A ground-state bootstrap for a spin-½ chain with XXZ, ZXX, XZ and ZX terms

Each site n ∈ ℤ has a spin ½, with Pauli matrices Xₙ, Yₙ, Zₙ, and

H = Σₙ [XₙXₙ₊₁Zₙ₊₂ + ZₙXₙ₊₁Xₙ₊₂ − 0.5 (XₙZₙ₊₁ + ZₙXₙ₊₁)].

Without a trial state, bound ⟨XₙXₙ₊₂⟩ and the energy per site, e, in every translation-invariant ground state.

Bounds are rounded outwards (lower ones down, upper ones up). Widths and percentages come from the printed bounds.

A ground state is stationary and no local operator A can lower its energy, so ⟨[H, A]⟩ = 0 and ⟨A†[H, A]⟩ ≥ 0. Here

[H, Xₙ] = 2i(−0.5Xₙ₋₁Yₙ − 0.5YₙXₙ₊₁ + Xₙ₋₂Xₙ₋₁Yₙ + YₙXₙ₊₁Xₙ₊₂),
[H, Yₙ] = 2i(0.5Xₙ₋₁Xₙ − 0.5Zₙ₋₁Zₙ + 0.5XₙXₙ₊₁ − 0.5ZₙZₙ₊₁ − Xₙ₋₂Xₙ₋₁Xₙ + Zₙ₋₂Xₙ₋₁Zₙ + Xₙ₋₁ZₙZₙ₊₁ + Zₙ₋₁ZₙXₙ₊₁ − XₙXₙ₊₁Xₙ₊₂ + ZₙXₙ₊₁Zₙ₊₂),
[H, Zₙ] = 2i(0.5Zₙ₋₁Yₙ + 0.5YₙZₙ₊₁ − Zₙ₋₂Xₙ₋₁Yₙ − Xₙ₋₁YₙZₙ₊₁ − Zₙ₋₁YₙXₙ₊₁ − YₙXₙ₊₁Zₙ₊₂).

A semidefinite program over locally translation-invariant density matrices on four spins gives only ⟨XₙXₙ₊₂⟩ ≤ 1. Each line adds one equation, or the real part of one inequality, rescaled and with its strings translated to the origin. It was picked for its gain and brevity, from up to 12 violated ones tried at that step. Its value at the previous optimum and the program's new bound follow.
- A = X₁ + 2iY₁X₂: ⟨8X₁ + 5X₁Z₂ + 13Z₁X₂ − 4X₁X₃ − 18X₁X₂Z₃ − 34Z₁X₂X₃ + 8X₁X₂X₄⟩ ≥ 4 (was −4.00), and still ⟨XₙXₙ₊₂⟩ ≤ 1.
- A = Y₁: ⟨X₁X₂ − Z₁Z₂ − 2X₁X₂X₃ + X₁Z₂Z₃ + 2Z₁X₂Z₃ + Z₁Z₂X₃⟩ = 0 (was −0.63), and still ⟨XₙXₙ₊₂⟩ ≤ 1.
- A = 2X₁X₂ − X₁Z₂ − Z₁X₂: ⟨4X₁X₂ + 5X₁Z₂ + 5Z₁X₂ − 8X₁X₂X₃ − 12X₁X₂Z₃ − 12Z₁X₂X₃ − 8Z₁X₂Z₃ + 4Z₁Z₂Z₃⟩ ≥ 0 (was −5.66), and still ⟨XₙXₙ₊₂⟩ ≤ 1.
- A = Y₁X₂: ⟨X₁ + 2Z₁Z₂ − 2X₁X₃ + 2Z₁Z₃ + X₁X₂X₃ − Y₁Y₂X₃ − Z₁Z₂X₃ − 2X₁X₂X₃X₄ + 2Y₁Y₂X₃X₄ + 2Z₁X₂Z₃X₄⟩ = 0 (was −3.00), and now ⟨XₙXₙ₊₂⟩ ≤ 0.976.

Starting afresh from e ≤ 1.587:
- A = 2Y₂ − iX₁X₂: ⟨4X₁ + 5X₁Z₂ − 2Y₁Y₂ + 5Z₁X₂ − 2X₁X₃ − 14X₁X₂Z₃ + 4Y₁Y₂X₃ − 14Z₁X₂X₃ + 4X₁X₃X₄⟩ ≥ 2 (was −25.70), and now e ≤ 0.283.
- A = Y₂ + 2iX₁X₂: ⟨4X₁ − 5X₁Z₂ − 2Y₁Y₂ − 5Z₁X₂ − 2X₁X₃ + 11X₁X₂Z₃ + 4Y₁Y₂X₃ + 11Z₁X₂X₃ + 4X₁X₃X₄⟩ ≤ 2 (was 7.85), and now e ≤ 0.132.
- A = Y₂ + 2iZ₂ + X₁Y₂: ⟨10Z₁ + 13X₁Z₂ + 15Z₁X₂ + 4Z₁X₃ − 28X₁X₂Z₃ + 2X₁Z₂X₃ − 26Z₁X₂X₃ + 8X₁X₃Z₄ − 4X₁X₂X₃Z₄ − 4X₁Z₂X₃X₄⟩ ≥ 0 (was −10.90), and now e ≤ 0.107.
No short condition was found that clearly improves ⟨XₙXₙ₊₂⟩ ≥ −1.

The state may be averaged over complex conjugation and over the Pauli strings that commute with H, which settles many equations. With the remaining ones that fit the window (for single strings A within it), and the inequalities of all A on k adjacent spins, the bounds are as follows. Widths are those of e, relative to the estimate |e| ≈ 1.47919 from the trial state below.

spins | k | equations | ⟨XₙXₙ₊₂⟩ | e | width / |e| | time
3 | 1 | 1 | −1 to 1 | −2.216 to 0.001 | 150% | 0.07 s
4 | 2 | 5 | −0.791 to 0.768 | −1.585 to 0.001 | 107% | 0.1 s
5 | 3 | 22 | −0.503 to 0.597 | −1.523 to −0.557 | 65% | 2 s
6 | 3 | 94 | −0.435 to 0.565 | −1.523 to −0.583 | 64% | 27 s

A matrix-product state of bond dimension 32 has ⟨XₙXₙ₊₂⟩ = 0.4445 and proves e ≤ −1.47919. On five spins:

conditions | ⟨XₙXₙ₊₂⟩
equations only | −1 to 0.850
equations, k = 1 | −1 to 0.814
equations, k = 2 | −0.670 to 0.724
equations, k = 3 | −0.503 to 0.597
e ≤ −1.47919 only | 0.117 to 0.553
equations, k = 3, e ≤ −1.47919 | 0.220 to 0.472

The interval from commutators, of width 1.100, is 2.5 times wider than the one from the trial energy, of width 0.436. On five spins positivity alone gives e ≥ −1.523, and commutators add nothing to these digits. Without a trial state, the best bounds are −0.435 ≤ ⟨XₙXₙ₊₂⟩ ≤ 0.565 and −1.523 ≤ e ≤ −0.583. They come from the first table's row for six spins. The programs' certificates are not printed.